Raising a lower bound one operator at a time: one N–H σ bond and one empty orbital of the cation BCB=[NH2+], with one electron added

The cation CH₆B₂N⁺ (SMILES BCB=[NH2+], with its heavy atoms numbered from the left). Bond lengths in Å: N–H9 1.02. We keep 2 electrons in 3 localized RHF/cc-pVDZ orbitals, and freeze the other 26. Filled in the mean field: 1 = σ(N–H9). Empty: 2 = p(B3), 3 = σ*(N–H9).

Let a_p and b_p remove an up and a down electron from orbital p, and E_pq = a_p†a_q + b_p†b_q. Then H = Σ h_pq E_pq + ½ Σ (pq|rs) (E_pq E_rs − δ_qr E_ps) is defined by these rounded integrals, with h_pq = h_qp and (pq|rs) = (qp|rs) = (rs|pq). Any others are set to zero. That can drop small repulsion integrals, apart from their mean field, which we add to h. With that and the rounding, this H is only a model of the active space. Energies are in millihartree.
h11 = −1818, h22 = −598, h33 = −832, h12 = −77, h13 = −56, h23 = 57
(11|11) = 761, (11|22) = 301, (11|33) = 671, (22|22) = 478, (22|33) = 273, (33|33) = 669
(12|12) = 18, (13|13) = 162, (23|23) = 7
(11|12) = 77, (11|13) = 56, (11|23) = 23, (22|12) = −22, (22|13) = 45, (33|12) = 66, (33|13) = −4, (33|23) = 14
(12|13) = 9, (12|23) = 6, (13|23) = 27

Here we add one electron, and keep the same orbitals and geometry.

E₀ is the lowest energy of this finite-basis H for 3 electrons with total spin 1/2. ⟨H⟩ is linear in the moments γ_pq = ⟨E_pq⟩ and Γ(pq|rs) = ⟨E_pq E_rs⟩ − δ_qr γ_ps, the spin-free one- and two-electron reduced density matrices (RDMs). As H is real, we can take the state to be real, with γ_pq = γ_qp and Γ(pq|rs) = Γ(rs|pq) = Γ(qp|sr). Minimizing ⟨H⟩ over all values of the moments that meet a chosen set of necessary conditions is a semidefinite program, and gives a lower bound (the variational 2-RDM method, or bootstrap).

Our operators are the excitations E_pq, the triplet excitations M_pq = √6 b_p†a_q, the singlet pairs S_pq = b_q a_p + b_p a_q, the triplet pairs T_pq = √6 a_q a_p, the hole pairs S† and T†, and c_p = √2 a_p and c†. The square roots only clear fractions. Averaging a state over all directions of its spin leaves γ and Γ unchanged, so we always do so, for trial states too. Then γ and Γ determine the averages of our operators' products. Normal ordering gives
⟨E_pq†E_rs⟩ = δ_pr γ_qs + Γ(qp|rs)
⟨M_pq†M_rs⟩ = 3δ_pr γ_qs − Γ(qp|rs) − 2Γ(qs|rp)
⟨S_pq†S_rs⟩ = Γ(pr|qs) + Γ(ps|qr)
⟨T_pq†T_rs⟩ = Γ(pr|qs) − Γ(ps|qr)
For holes, add 2δ_pq w_rs + 2δ_rs w_pq − δ_ps w_rq − δ_rq w_ps to each Γ(pq|rs), where w = δ − γ.

The N-representability conditions that we impose are:
- Sum rules, two for the number of electrons and one for the total spin: R = Σ γ_pp − 3, R_pq = Σ_r Γ(pq|rr) − 2γ_pq and V = Σ Γ(pq|qp) are zero.
- Box bounds: 0 ≤ γ_pp ≤ 2, 0 ≤ Γ(pp|qq) ≤ 4, and any other γ is within ±1 and Γ within ±2.
- ⟨A†A⟩ ≥ 0 for each single operator A above.
- The square O†O has ⟨O†O⟩ ≥ 0 for every real combination O of the operators in a chosen basis, so that their moment matrix ⟨A†B⟩ is positive semidefinite. It has a block for each type of operator, and the constant 1 counts as type E. Complete blocks give the P (S, T), Q (S†, T†) and G (E, M) conditions.

This H is small enough to diagonalize, so we do that first. To make a trial state, we take the main kets of the exact lowest state, and optimize and round their amplitudes. This trial state, which we don't normalize, gives an upper bound. In its kets, pq creates the singlet pair a_p†b_q† + a_q†b_p†, pp creates a_p†b_p†, and a lone p creates a_p†.
ψ = 100|11 2⟩ − 24|11 3⟩ − 9|33 2⟩ − 4|13 2⟩ − 3|22 1⟩ + 2|33 1⟩ + |12 3⟩
Its energy is U ≈ −2930.593, and its correlation energy, counted from the determinant of its most occupied natural orbitals, is 15.8. The orbitals hold 1.98, 0.95 and 0.07 electrons. By the gap we mean U minus the lower bound, and by a gain or loss a rise or fall of the lower bound. We also solve with complete blocks beforehand, and use that bound and E₀ to judge our progress and decide when to stop.

We start with the operators that act only within orbitals {1, 3}:
Block E: 1, E11, E13, E31, E33
Block M: M11, M13, M31, M33
Block S: S11, S13, S33
Block S†: S11†, S13†, S33†
Block T: T13
Block T†: T13†
Block c: c1, c3
Block c†: c1†, c3†
The bound is then −4062.

At each step we look for single operators or small groups that would rule out the current minimizer, and shortlist them, mainly by cheap estimates that use ψ. We try each candidate by solving again, and keep the one that raises the bound most per operator. Those that we show or work through are picked afterwards: the winner, and a sample that favours large gains and violations. Choices are made before rounding, and ties or very near ties are broken arbitrarily. Gains, losses and computed bounds follow from the rounded gaps, so a very small gain or loss shows as zero. Moments, matrix entries, weights and other diagnostics are each rounded from unrounded values, so they can disagree in the last digits, or show as zero when small. Numbers are computed in floating point unless they are called proved. Proved bounds are rounded outwards, and the windows between them come from the printed numbers, as do percentages. By the minimizer we mean the optimal moments, taken near their analytic centre if they aren't unique.

The dual solution is a certificate: it writes ⟨H⟩ as the bound plus nonnegative terms, such as weighted squares. A term's slack is its value in ψ, so the slacks add up to the gap and show where the bound, or ψ, falls short. In a tight certificate, an operator's square can therefore have a large weight only if the operator nearly annihilates ψ. A certificate's split into squares isn't unique, so squares that we quote in different places can come from different splits.

Step 1. The gap is 1131. We try 24 candidates, and show 11.
(a) The minimizer has Γ(12|31) = −2 (0.22 in ψ; coefficient 18 in ⟨H⟩, counting every term with this moment), γ23 = −1 (−0.22 in ψ; coefficient 114 in ⟨H⟩), γ22 = 1, γ33 = 0.02, Γ(12|21) = −1 and Γ(13|31) = 0.00. For O = E12 + E13,
⟨O†O⟩ = [γ22 + Γ(12|21)] + [γ33 + Γ(13|31)] + 2[γ23 + Γ(12|31)] = 0.00 + 0.02 − 6.00 = −5.98, against 0.03 in ψ.
Adding E12 would constrain Γ(11|12), γ23, Γ(12|33), γ12 and 2 more, whose box-bound terms have slack 108 + 108 + 63 + 47 + 76 = 402. It gains 588.
(b) The minimizer has Γ(12|13) = −2 (−0.02 in ψ; coefficient 18 in ⟨H⟩), γ11 = 1.98, Γ(11|11) = 1.98, Γ(22|33) = 0.02 and Γ(23|32) = 0. For O = S11† + 0.9 S23†,
⟨O†O⟩ = [4 − 4γ11 + 2Γ(11|11)] + 0.81[2 − γ22 − γ33 + Γ(22|33) + Γ(23|32)] + 3.6Γ(12|13) = 0.04 + 0.81 − 7.20 = −6.35, against 0.76 in ψ.
Adding S23† would constrain Γ(13|32), γ23, Γ(12|33), γ12 and 2 more, whose box-bound terms have slack 109 + 108 + 63 + 47 + 67 = 394. It gains 194.
(c) The minimizer has Γ(11|12) = −2 (0.01 in ψ; coefficient 154 in ⟨H⟩) and Γ(13|32) = −2 (0.02 in ψ; coefficient 54 in ⟨H⟩). For A = M21, B = M11 and C = M33,
⟨A†A⟩ = 3γ11 − 2Γ(11|22) − Γ(12|21) = 2.98
⟨A†B⟩ = −3Γ(11|12) = 6, ⟨B†B⟩ = 3γ11 − 3Γ(11|11) = 0.01
⟨A†C⟩ = −Γ(12|33) − 2Γ(13|32) = 6, ⟨B†C⟩ = −Γ(11|33) − 2Γ(13|31) = −0.01, ⟨C†C⟩ = 3γ33 − 3Γ(33|33) = 0.01
So O = A − 0.8B − 0.8C has ⟨O†O⟩ = −16, against 3.3 in ψ.
Adding M21 would constrain Γ(13|32), Γ(11|12), Γ(12|33), Γ(11|23) and 2 more, whose box-bound terms have slack 109 + 108 + 63 + 52 + 76 = 408. It gains 383.
Gains from other candidates: E23 → 429; M12 → 402; M23 → 372; S12 → 265; S12† → 310; S22† → 74; T12† → 54; c2 → 156.
We keep E12, which moves an electron from p(B3) to σ(N–H9). Since E12 puts an electron into the nearly full σ(N–H9), it nearly annihilates ψ, and its square averages to only 0.012 there. The new certificate has E12 in the square of E12 + 0.61 E11 + 0.06 E13 − 1.36 + …, with weight 161, and its cross terms with E12 supply all of the coefficient 18 of Γ(12|31) in ⟨H⟩.

In tables, O combines the new operators, and perhaps some already in the basis, so that its square has a negative average at the minimizer.

Step 2. The gap is 543. We try 25 candidates, and show 9.
Slack in each block or other part of the certificate, leaving out any that rounds to zero: box bounds 517, single operators 10, E 7, M 2, S 4, T 3.
Terms with most slack, taking at most one from each block: 54(2 + Γ(13|32)) has 109; 54(2 + Γ(13|23)) has 107.
The off-diagonal moments that lower the minimizer's energy most, relative to ψ, are Γ(13|32) = −2 (0.02 in ψ; coefficient 54 in ⟨H⟩), Γ(13|23) = −2 (−0.02 in ψ; coefficient 54 in ⟨H⟩) and γ23 = −1 (−0.22 in ψ; coefficient 114 in ⟨H⟩).
The minimizer has Γ(13|23) = −2 (−0.02 in ψ; coefficient 54 in ⟨H⟩), γ11 = 1.97, γ22 = 1, γ33 = 0.03, Γ(11|22) = 1.97, Γ(12|21) = −0.97 and Γ(33|33) = 0.02. For O = S12† + 0.6 S33†,
⟨O†O⟩ = [2 − γ11 − γ22 + Γ(11|22) + Γ(12|21)] + 0.36[4 − 4γ33 + 2Γ(33|33)] + 2.4Γ(13|23) = 0.03 + 1.41 − 4.80 = −3.36, against 1.3 in ψ.
Adding S12† would constrain Γ(13|23), γ23 and Γ(11|23), whose box-bound terms have slack 107 + 94 + 52 = 253. It gains 102.
Other candidates:
add | O | ⟨O†O⟩ | in ψ | gain
E23 | E12 + E23 | −4.0 | 0.06 | 446
E23, E32 | E33 + 0.9 E23 + 0.9 E32 | −11 | 0.5 | 500
M23 | M23 − M33 | −12 | 0.4 | 254
M32 | M13 − 0.8 M32 | −7.6 | 1.7 | 132
S12, S23 | S33 + 0.9 S23 + 0.8 S12 | −16 | 0.5 | 340
S22 | S13 + S22 | −8.0 | 0.04 | 74
S22† | S13† + S22† | −8.0 | 0.20 | 74
c2 | c3 + 0.6 c2 | −0.81 | 0.15 | 122
We keep E23, which moves an electron from σ*(N–H9) to p(B3). To see why E23 and the constant go together, note that E23|11 3⟩ = |11 2⟩. These kets have amplitudes −24 and 100 in ψ, so they cancel in E23 + 0.24. Its square averages to 0.013 in ψ, against 0.063 for E23 alone. The new certificate has E23 in the square of E23 + 0.11 E13 + 0.11 E31 + 0.19 + …, with weight 253, and its cross terms with E23 supply all of the coefficient 54 of Γ(13|32) in ⟨H⟩.

Step 3. The gap is 96.7. We try 22 candidates, and show 7.
Slack by part: box bounds 75, single operators 3, E 16, S 2, S† 1.
Terms with most slack: 18(2 + Γ(12|12)) has 36; 12(2 + Γ(12|23)) has 25.
Off the diagonal, the energy is lowered most by Γ(12|12) = −2 (0.00 in ψ; coefficient 18 in ⟨H⟩), Γ(12|23) = −2 (0.05 in ψ; coefficient 12 in ⟨H⟩), γ23 = −0.36 (−0.22 in ψ; coefficient 114 in ⟨H⟩) and Γ(23|23) = −2 (0.00 in ψ; coefficient 7 in ⟨H⟩).
The minimizer has Γ(23|23) = −2 (0.00 in ψ; coefficient 7 in ⟨H⟩), γ22 = 1, γ33 = 0.07, Γ(22|33) = 0.07 and Γ(23|32) = 0.07. For O = M23 − 0.8 M32,
⟨O†O⟩ = [3γ33 − 2Γ(22|33) − Γ(23|32)] + 0.64[3γ22 − 2Γ(22|33) − Γ(23|32)] + 4.8Γ(23|23) = 0.00 + 1.79 − 9.60 = −7.81, against 2.0 in ψ.
Adding M23 and M32 would constrain Γ(23|23), whose box-bound term has slack 14. They gain 25.2, and separately they gain 3.4 and 9.9.
Other candidates:
add | O | ⟨O†O⟩ | in ψ | gain
E21 | E12 + 0.8 E21 | −2.6 | 0.68 | 61.0
M22 | M13 − 0.7 M22 | −4.1 | 1.5 | 21.2
S12 | S13 + 0.3 S12 | −0.11 | 0.009 | 11.8
S12, S23 | S23 + 0.8 S12 | −2.6 | 0.57 | 39.8
S22 | S22 + S33 | −7.9 | 0.03 | 51.5
S22† | S11† + S22† | −7.9 | 0.25 | 50.8
We keep E21, which moves an electron from σ(N–H9) to p(B3). The new certificate has E21 in the square of E11 + 0.9 E33 + 0.82 E12 + 0.09 E21 − 1.84 + …, with weight 119, and its cross terms with E21 supply all of the coefficient 18 of Γ(12|12) in ⟨H⟩.

Step 4. The gap is 35.7. We try 15 candidates, and show 8.
Slack by part: box bounds 14.1, single operators 0.9, E 18.3, S 1.3, S† 1.1.
Terms with most slack: 7.0(2 + Γ(23|23)) has 14; the square of E23 + 0.36 E11 + 0.3 E33 − 0.35 + … with weight 213 has 13.
Off the diagonal, the energy is lowered most by γ23 = −0.35 (−0.22 in ψ; coefficient 114 in ⟨H⟩), Γ(23|23) = −2 (0.00 in ψ; coefficient 7 in ⟨H⟩), Γ(11|23) = −0.69 (−0.45 in ψ; coefficient 46 in ⟨H⟩) and Γ(13|13) = −0.24 (−0.17 in ψ; coefficient 162 in ⟨H⟩).
The minimizer has Γ(23|23) = −2 (0.00 in ψ; coefficient 7 in ⟨H⟩), γ22 = 1.00, γ33 = 0.07, Γ(22|22) = 0 and Γ(33|33) = 0.03. For O = S22† + 0.6 S33†,
⟨O†O⟩ = [4 − 4γ22 + 2Γ(22|22)] + 0.36[4 − 4γ33 + 2Γ(33|33)] + 2.4Γ(23|23) = 0.00 + 1.36 − 4.80 = −3.44, against 1.6 in ψ.
Adding S22† gains 14.3.
Other candidates:
add | O | ⟨O†O⟩ | in ψ | gain
E32 | E23 + 0.8 E32 | −2.4 | 0.66 | 31.9
M22, M23 | M23 + 0.3 M22 | −0.36 | 0.046 | 11.3
M23 | M23 + 0.7 M13 − 0.2 M31 | −0.15 | 0.30 | 2.9
M23, M32 | M23 − 0.8 M32 | −7.8 | 2.0 | 25.2
M32 | M33 + 0.3 M32 | −0.22 | 0.021 | 10.0
S22 | S22 + S33 | −7.9 | 0.03 | 15.1
T12 | T13 + 0.3 T12 | −0.28 | 0.014 | 9.7
We keep E32, which moves an electron from p(B3) to σ*(N–H9).

If a square averages to −v at the minimizer, forcing it up to zero should raise the bound by about kv²/2, where k is its stiffness. A new operator often gains more than that, since it allows other squares too. One extra solve gives the stiffness of every square: 1/k = gᵀ(∇²Φ)⁻¹g, where g is the gradient of that average with respect to the independent moments, and Φ = −μ Σ log det is the interior-point solver's barrier, summed over the blocks and scalar inequalities, at the central path's point with μ = gap/200. These estimates can be a poor guide, so we leave them out at steps where box bounds account for much of the gap, and out of a step's table, or its set of worked examples, if that has an estimate far above the gap.

Step 5. The gap is 3.84. We try 15 candidates, and show 8.
Off the diagonal, the energy is lowered most by Γ(13|13) = −0.191 (−0.168 in ψ; coefficient 162 in ⟨H⟩), γ12 = 0.025 (0.013 in ψ; coefficient −154 in ⟨H⟩), γ23 = −0.233 (−0.224 in ψ; coefficient 114 in ⟨H⟩) and Γ(12|12) = −0.05 (0.00 in ψ; coefficient 18 in ⟨H⟩).
The minimizer has Γ(23|33) = 0.010 (0.001 in ψ; coefficient 28 in ⟨H⟩) and γ23 = −0.233 (−0.224 in ψ; coefficient 114 in ⟨H⟩). For A = M33 and B = M32,
⟨A†A⟩ = 3γ33 − 3Γ(33|33) = 0.171
⟨A†B⟩ = 3γ23 − 3Γ(23|33) = −0.728, ⟨B†B⟩ = 3γ22 − 2Γ(22|33) − Γ(23|32) = 2.80
So O = A + 0.26B has ⟨O†O⟩ = −0.018, against 0.012 in ψ.
Adding M32 would give the enlarged matrix the lowest eigenvalue −0.025, whose eigenvector's square has stiffness 1400, which suggests a gain of 0.44. It gains 0.59.
Other candidates:
add | lowest eigenvector of the enlarged matrix | eigenvalue −v | eigenvector's square in ψ | k | kv²/2 | gain
M12 | 0.8 M13 + 0.5 M12 + 0.2 M33 − 0.1 M11 + … | −0.014 | 0.0066 | 1200 | 0.12 | 0.21
M21 | 0.7 M13 − 0.7 M11 + 0.07 M33 − 0.04 M21 + … | −0.0043 | 0.0029 | 15000 | 0.14 | 0.27
S22 | 0.7 S22 + 0.7 S33 + 0.08 S11 + 0.07 S13 | −0.12 | 0.003 | 260 | 1.9 | 1.24
S22† | 0.9 S11† + 0.4 S22† + 0.2 S13† + 0.1 S33† | −0.045 | 0.032 | 130 | 0.13 | 0.47
S22†, S23† | 0.7 S11† + 0.7 S22† − 0.3 S23† + 0.1 S33† + … | −0.083 | 0.0063 | 74 | 0.25 | 1.22
S23† | 0.8 S11† + 0.6 S13† + 0.06 S23† + 0.05 S33† | −0.0025 | 0.0019 | 18000 | 0.06 | 0.12
T12 | T13 + 0.2 T12 | −0.011 | 0.0033 | 4500 | 0.27 | 0.26
We keep S22, which takes a singlet pair from p(B3). The new certificate has S22 in the square of S22 + 0.51 S33 + 0.21 S13 + 0.08 S11, with weight 14, and its cross terms with S22 supply 12 of the coefficient 12 of Γ(12|32) in ⟨H⟩.

Step 6. The gap is 2.602. We try 17 candidates, and show 9.
Terms with most slack: the square of E12 + 0.35 E11 + 0.28 E33 − 0.78 + … with weight 80 has 0.9; the square of M13 − 0.36 M11 + 0.13 M33 − 0.07 M31 with weight 184 has 0.28.
(a) The minimizer has Γ(12|12) = −0.05 (0.00 in ψ; coefficient 18 in ⟨H⟩). For A = S11†, B = S22†, C = S23† and D = S33†,
⟨A†A⟩ = 4 − 4γ11 + 2Γ(11|11) = 0.038
⟨A†B⟩ = 2Γ(12|12) = −0.098, ⟨B†B⟩ = 4 − 4γ22 + 2Γ(22|22) = 0.22
⟨A†C⟩ = 2Γ(12|13) = −0.11, ⟨B†C⟩ = −2γ23 + 2Γ(22|23) = 0.46, ⟨C†C⟩ = 2 − γ22 − γ33 + Γ(22|33) + Γ(23|32) = 0.98
⟨A†D⟩ = 2Γ(13|13) = −0.36, ⟨B†D⟩ = 2Γ(23|23) = 0.00, ⟨C†D⟩ = −2γ23 + 2Γ(23|33) = 0.46, ⟨D†D⟩ = 4 − 4γ33 + 2Γ(33|33) = 3.75
So O = A + 0.9B − 0.4C + 0.1D has ⟨O†O⟩ = −0.12, against 0.008 in ψ.
Adding S22† and S23† would give eigenvalue −0.065 and stiffness 65, so we expect 0.14. They gain 0.279, and separately they gain 0.168 and 0.012.
(b) The minimizer has Γ(11|33) = 0.109 (0.112 in ψ) and Γ(13|31) = −0.0485 (−0.0505 in ψ; coefficient 162 in ⟨H⟩). For A = T13† and B = T23†,
⟨A†A⟩ = 6 − 3γ11 − 3γ33 + Γ(11|33) − Γ(13|31) = 0
⟨A†B⟩ = −3γ12 + Γ(12|33) − Γ(13|32) = −0.077, ⟨B†B⟩ = 6 − 3γ22 − 3γ33 + Γ(22|33) − Γ(23|32) = 2.97
So O = A + 0.03B has ⟨O†O⟩ = −0.0019, against 0.00083 in ψ.
Adding T23† would give eigenvalue −0.0020 and stiffness 32000, so we expect 0.064. It gains 0.071.
Gains from other candidates: M12, M21 and M23 → 0.365; M21 → 0.266; M32 → 0.365; S12† → 0.140; S22† → 0.168; S23† → 0.012; T12 → 0.153.
We keep M32, which moves an electron from p(B3) to σ*(N–H9) and flips its spin. Note that M33|11 3⟩ = M32|11 2⟩. These kets have amplitudes −24 and 100 in ψ, so they cancel in M33 + 0.24 M32. Its square averages to 0.011 in ψ, against 0.17 for M33 alone. The new certificate has M32 in the square of M13 − 0.85 M11 − 0.5 M33 − 0.15 M32 + …, with weight 74, and its cross terms with M32 supply 33 of the coefficient 114 of γ23 in ⟨H⟩.

Step 7. The gap is 2.237. We try 13 candidates, and show 10.
Off the diagonal, the energy is lowered most by Γ(13|13) = −0.176 (−0.168 in ψ; coefficient 162 in ⟨H⟩), Γ(11|12) = 0.007 (0.015 in ψ; coefficient 154 in ⟨H⟩), Γ(12|33) = −0.023 (−0.017 in ψ; coefficient 132 in ⟨H⟩) and γ13 = −0.065 (−0.072 in ψ; coefficient −112 in ⟨H⟩).
The minimizer has γ23 = −0.230 (−0.224 in ψ; coefficient 114 in ⟨H⟩) and Γ(12|13) = −0.051 (−0.020 in ψ; coefficient 18 in ⟨H⟩). For A = M13, B = M12 and C = M31,
⟨A†A⟩ = 3γ33 − 2Γ(11|33) − Γ(13|31) = 0.051
⟨A†B⟩ = 3γ23 − 2Γ(11|23) − Γ(12|31) = −0.003, ⟨B†B⟩ = 3γ22 − 2Γ(11|22) − Γ(12|21) = 0.027
⟨A†C⟩ = −3Γ(13|13) = 0.529, ⟨B†C⟩ = −3Γ(12|13) = 0.15, ⟨C†C⟩ = 3γ11 − 2Γ(11|33) − Γ(13|31) = 5.76
So O = A + 0.6B − 0.1C has ⟨O†O⟩ = −0.0091, against 0.011 in ψ.
Adding M12 would give eigenvalue −0.011 and stiffness 1000, so we expect 0.061. It gains 0.258.
Other candidates:
add | eigenvector | −v | in ψ | k | kv²/2 | gain
M12, M21, M22 | 0.8 M13 + 0.5 M12 − 0.2 M11 − 0.07 M31 + … | −0.024 | 0.010 | 910 | 0.26 | 1.233
M12, M22 | 0.8 M13 + 0.5 M12 − 0.2 M11 − 0.08 M31 + … | −0.021 | 0.0079 | 1100 | 0.24 | 0.817
M12, M22, M23 | 0.8 M13 + 0.5 M12 + 0.2 M23 − 0.1 M11 + … | −0.023 | 0.0082 | 1200 | 0.32 | 1.253
M22 | M13 − 0.1 M11 − 0.08 M31 + 0.05 M22 + … | −0.0056 | 0.0047 | 35000 | 0.55 | 0.528
S23 | 0.8 S23 + 0.6 S33 + 0.07 S11 − 0.06 S13 + … | −0.016 | 0.0039 | 970 | 0.12 | 0.352
S12† | 0.8 S11† + 0.5 S12† − 0.3 S13† + 0.1 S33† | −0.0078 | 0.0032 | 1900 | 0.058 | 0.171
S22† | 0.9 S11† + 0.3 S13† + 0.2 S22† + 0.07 S33† | −0.0048 | 0.0045 | 1100 | 0.013 | 0.045
S23† | 0.9 S11† + 0.4 S13† + 0.07 S23† + 0.06 S33† | −0.0030 | 0.0036 | 19000 | 0.086 | 0.107
T23† | T13† + 0.03 T23† | −0.0013 | 0.00079 | 33000 | 0.028 | 0.043
We keep M22, which flips the spin in p(B3). The new certificate has M22 in the square of M13 − 0.5 M11 − 0.07 M31 + 0.021 M22 + …, with weight 167, and its cross terms with M22 supply 6.8 of the coefficient 18 of Γ(12|21) in ⟨H⟩.

Step 8. The gap is 1.709. We try 12 candidates.
Terms with most slack: the square of E11 + 0.86 E33 + 0.54 E13 − 2.04 + … with weight 136 has 0.64; the square of M13 − 0.75 M11 − 0.3 M33 − 0.1 M32 + … with weight 109 has 0.28.
As a check, we then solve for each operator not yet in block M, with these gains: M12 → 0.289; M21 → 0.414; M23 → 0.213.
And for each not yet in block S: S12 → 0.020; S23 → 0.235.
And for each not yet in block S†: S12† → 0.160; S22† → 0.185; S23† → 0.171.
And for each not yet in block T†: T12† → 0.027; T23† → 0.100.
The best of these is also the best of our candidates. We keep M21, which moves an electron from σ(N–H9) to p(B3) and flips its spin.

Step 9. The gap is 1.295. We try 9 candidates, and show 6.
Slack by part: single operators 0.02, E 0.71, M 0.26, S 0.13, S† 0.18.
Off the diagonal, the energy is lowered most by Γ(11|12) = 0.007 (0.015 in ψ; coefficient 154 in ⟨H⟩), Γ(12|12) = −0.06 (0.00 in ψ; coefficient 18 in ⟨H⟩), γ13 = −0.067 (−0.072 in ψ; coefficient −112 in ⟨H⟩) and Γ(13|13) = −0.1712 (−0.1680 in ψ; coefficient 162 in ⟨H⟩).
add | eigenvector | −v | in ψ | k | kv²/2 | gain
M12 | 0.7 M13 + 0.6 M12 − 0.3 M11 + 0.2 M33 + … | −0.027 | 0.013 | 750 | 0.27 | 0.291
M23 | 0.7 M33 − 0.6 M23 − 0.3 M13 + 0.2 M32 + … | −0.024 | 0.0081 | 730 | 0.21 | 0.348
S23 | 0.8 S23 + 0.6 S33 − 0.2 S13 + 0.06 S11 + … | −0.022 | 0.0023 | 1400 | 0.34 | 0.295
S12† | 0.7 S11† + 0.6 S12† − 0.4 S13† + 0.09 S33† | −0.011 | 0.0039 | 1300 | 0.079 | 0.186
S22† | 0.9 S11† + 0.4 S22† + 0.1 S13† + 0.08 S33† | −0.050 | 0.033 | 160 | 0.20 | 0.394
S22†, S23† | 0.7 S11† + 0.6 S22† − 0.3 S23† + 0.09 S33† + … | −0.10 | 0.002 | 94 | 0.47 | 0.445
We keep S22†, which puts a singlet pair into p(B3).

Step 10. The gap is 0.901. We try 9 candidates, and show 7.
Terms with most slack: the square of E11 + 0.9 E33 + 0.42 E12 − 2.08 + … with weight 169 has 0.34; the square of M13 − 0.54 M11 − 0.29 M33 − 0.09 M32 + … with weight 182 has 0.28; the square of S13† − 0.58 S11† − 0.1 S33† + … with weight 154 has 0.15.
add | eigenvector | −v | in ψ | k | kv²/2 | gain
M12 | 0.6 M12 − 0.6 M11 + 0.5 M13 + 0.2 M33 + … | −0.020 | 0.011 | 530 | 0.11 | 0.187
M23 | 0.7 M33 − 0.5 M13 − 0.5 M23 + 0.2 M32 + … | −0.016 | 0.0065 | 890 | 0.11 | 0.244
S23 | 0.8 S23 + 0.6 S33 − 0.2 S13 + 0.1 S22 + … | −0.014 | 0.0022 | 1000 | 0.10 | 0.092
S12† | 0.7 S11† + 0.6 S12† − 0.2 S13† + 0.08 S33† + … | −0.015 | 0.0026 | 1000 | 0.11 | 0.143
S23† | 0.6 S22† + 0.6 S11† − 0.3 S23† − 0.3 S13† + … | −0.0079 | 0.00086 | 1100 | 0.034 | 0.051
T12†, T23† | T13† − 0.2 T12† + 0.023 T23† | −0.0022 | 0.0013 | 11000 | 0.027 | 0.034
T23† | T13† + 0.03 T23† | −0.00078 | 0.00079 | 25000 | 0.008 | 0.009
We keep M23, which moves an electron from σ*(N–H9) to p(B3) and flips its spin. Since M23 takes an electron from the nearly empty σ*(N–H9), it nearly annihilates ψ, and its square averages to only 0.19 there. The new certificate has M23 in the square of M13 − 0.41 M33 − 0.4 M11 + 0.07 M23 + …, with weight 104, and its cross terms with M23 supply 12 of the coefficient 18 of Γ(12|31) in ⟨H⟩.

Step 11. The gap is 0.657. We try 6 candidates, and show 5.
Slack by part: E 0.15, M 0.28, S 0.01, S† 0.22.
(a) The minimizer has Γ(12|22) = 0.036 (0.028 in ψ; coefficient −44 in ⟨H⟩). For A = S22 and B = S12,
⟨A†A⟩ = 2Γ(22|22) = 0.0043
⟨A†B⟩ = 2Γ(12|22) = 0.0710, ⟨B†B⟩ = Γ(11|22) + Γ(12|21) = 0.94
So O = A − 0.08B has ⟨O†O⟩ = −0.0010, against 0.00040 in ψ.
Adding S12 would give eigenvalue −0.0054 and stiffness 3000, so we expect 0.044. It gains 0.051.
(b) The minimizer has Γ(12|12) = −0.010 (0.000 in ψ; coefficient 18 in ⟨H⟩). For A = S11†, B = S22†, C = S23† and D = S33†,
⟨A†A⟩ = 4 − 4γ11 + 2Γ(11|11) = 0.032
⟨A†B⟩ = 2Γ(12|12) = −0.0191, ⟨B†B⟩ = 4 − 4γ22 + 2Γ(22|22) = 0.226
⟨A†C⟩ = 2Γ(12|13) = −0.055, ⟨B†C⟩ = −2γ23 + 2Γ(22|23) = 0.454, ⟨C†C⟩ = 2 − γ22 − γ33 + Γ(22|33) + Γ(23|32) = 0.983
⟨A†D⟩ = 2Γ(13|13) = −0.336, ⟨B†D⟩ = 2Γ(23|23) = −0.003, ⟨C†D⟩ = −2γ23 + 2Γ(23|33) = 0.45, ⟨D†D⟩ = 4 − 4γ33 + 2Γ(33|33) = 3.73
So O = A + 0.8B − 0.4C + 0.14D has ⟨O†O⟩ = −0.015, against 0.0014 in ψ.
Adding S23† would give eigenvalue −0.011 and stiffness 1900, so we expect 0.11. It gains 0.144.
(c) The minimizer has γ33 = 0.0753 (0.0736 in ψ). For A = T13† and B = T23†,
⟨A†A⟩ = 6 − 3γ11 − 3γ33 + Γ(11|33) − Γ(13|31) = 0.0014
⟨A†B⟩ = −3γ12 + Γ(12|33) − Γ(13|32) = −0.087, ⟨B†B⟩ = 6 − 3γ22 − 3γ33 + Γ(22|33) − Γ(23|32) = 2.97
So O = A + 0.03B has ⟨O†O⟩ = −0.0011, against 0.00083 in ψ.
Adding T23† would give eigenvalue −0.0011 and stiffness 25000, so we expect 0.015. It gains 0.016.
Gains from other candidates: M12 → 0.071; S23 → 0.006.
We keep S23†, which puts a singlet pair into p(B3) and σ*(N–H9). The new certificate has S23† in the square of S13† − 0.4 S11† − 0.08 S33† + 0.03 S23† + …, with weight 218, and its cross terms with S23† supply 12 of the coefficient 54 of Γ(13|32) in ⟨H⟩.

Step 12. The gap is 0.513. We try 4 candidates.
Terms with most slack: the square of M13 − 0.35 M11 − 0.11 M33 − 0.08 M31 + … with weight 244 has 0.30; the square of E33 + 0.92 E11 − 0.7 E13 − 1.97 + … with weight 177 has 0.09.
add | eigenvector | −v | in ψ | k | kv²/2 | gain
M12 | 0.9 M13 + 0.4 M12 − 0.2 M11 − 0.08 M31 + … | −0.0051 | 0.0028 | 3800 | 0.049 | 0.139
S12 | 0.9 S22 + 0.4 S33 − 0.3 S13 − 0.1 S12 + … | −0.00035 | 0.00019 | 57000 | 0.003 | 0.005
S23 | 0.6 S23 + 0.6 S33 + 0.5 S22 + 0.07 S11 + … | −0.0035 | 0.0014 | 3600 | 0.022 | 0.035
S12† | 0.7 S11† + 0.5 S12† − 0.3 S13† − 0.3 S22† + … | −0.0028 | 0.00091 | 7500 | 0.029 | 0.034
We keep M12, which moves an electron from p(B3) to σ(N–H9) and flips its spin.

With 12 operators added, the bound is −2930.967 and the gap is 0.374. We stop here, because little is left to gain in this way.

To judge what completing one block would gain, we can add up kv²/2 over the negative eigenvectors that it would have at the last minimizer:
block | lowest eigenvalue | Σ kv²/2 | gain
E | 0 | 0 | 0.000
S | −0.0022 | 0.047 | 0.133
S† | −0.0010 | 0.015 | 0.130
T | 0.0020 | 0 | 0.000
T† | 0.0005 | 0 | 0.000
Completing every block, which gives all of P, Q and G, would leave a gap of 0.202. Adding the T1 and T2 conditions as well, ⟨O†O + OO†⟩ ≥ 0 for every cubic O, would leave 0.067.

To see which of the first 11 choices still matter, we take each out of the final basis in turn:
operators | gain when added | loss if removed now
E12 | 588 | 1.604
E23 | 446 | 0.166
E21 | 61.0 | 0.431
E32 | 31.9 | 1.642
S22 | 1.24 | 0.382
M32 | 0.365 | 0.617
M22 | 0.528 | 0.523
M21 | 0.414 | 0.193
S22† | 0.394 | 0.348
M23 | 0.244 | 0.073
S23† | 0.144 | 0.212

For a proof in whole numbers, we take the conditions that we chose, and leave out operators or split blocks wherever that loses little. We then search for whole numbers near their sum-of-squares certificate for 100⟨H⟩, by lattice reduction and simulated annealing, having found nothing good enough for 40⟨H⟩. Each Gram matrix Z below is given by its lower triangle. It is positive semidefinite, since in Gaussian elimination every pivot is positive, and so Σ Z_AB ⟨A†B⟩ ≥ 0.

1: 126227
E33: −62570 31047
E11: −62287 30843 30777
E13: 1056 −864 −86 4989
E12: −17276 8488 8624 1003 2638
E32: −13579 6720 6717 63 1899 1468
E23: 4541 −2412 −2036 2099 −152 −409 1203
E31: 557 −309 −233 480 33 −43 219 48
E21: −2049 1013 1015 26 292 222 −54 −5 34
Pivots: 126227, 31, 8.1, 401, 8.1, 0.12, 0.46, 0.10, 0.003

M13: 26595
M11: −7191 3548
M33: −371 −1906 2760
M32: −754 −293 692 190
M31: −2040 407 219 105 170
M12: 1641 −177 −355 −129 −150 151
M23: 947 −490 284 47 −52 20 75
M22: 750 −232 27 −12 −55 42 32 22
M21: −337 122 −34 0 23 −16 −16 −10 5
Pivots: 26595, 1604, 245, 0.04, 0.10, 3.9, 0.57, 0.08, 0.04

S22: 3643
S33: 405 312
S13: 770 32 178
S11: 68 29 10 3
Pivots: 3643, 267, 4.5, 0.008

S13†: 31770
S11†: −9679 3043
S33†: −2326 721 172
S22†: −475 212 45 84
S23†: 918 −310 −72 −52 46
Pivots: 31770, 94, 0.08, 5.2, 0.14

Sum rules: −30011 R + 12647 R11 − 4208 R12 + 9810 R13 + 17301 R22 + 328 R23 + 10537 R33 − 822 V
Subtract the averages of all these from 100⟨H⟩. For example, these coefficients of 100⟨H⟩ split as follows:
γ13: −11200 = 2328 (E) − 41928 (M) + 48020 (S†) − 19620 (sum rules)
γ23: 11400 = −2630 (E) + 14190 (M) + 496 (S†) − 656 (sum rules)
Γ(11|13): 11200 = −638 (E) + 40704 (M) + 40 (S) − 38716 (S†) + 9810 (sum rules)
Γ(11|23): 4600 = 9362 (E) − 5090 (M) + 328 (sum rules)
Γ(12|21): 1800 = 2672 (E) + 772 (M) − 1644 (sum rules)
Γ(13|13): 16200 = 960 (E) + 12240 (M) + 116 (S) + 2884 (S†)
Γ(13|22): 9000 = −810 (M) + 9810 (sum rules)
Γ(13|31): 16200 = 5037 (E) − 19141 (M) + 178 (S) + 31770 (S†) − 1644 (sum rules)
The remainder is −293088 − 7γ11 + 33Γ(22|22), which by the box bounds is at least −293102.
So E₀ ≥ −293102/100. The computed bound was −2930.967, so this shorter proof gives up 0.053.

With the trial state, we have proved −2931.020 ≤ E₀ ≤ −2930.593, a window of 0.427, or 2.7% of ψ's correlation energy. Our earlier diagonalization gave E₀ ≈ −2930.660, so the lower bound is off by 0.360 and the upper by 0.067.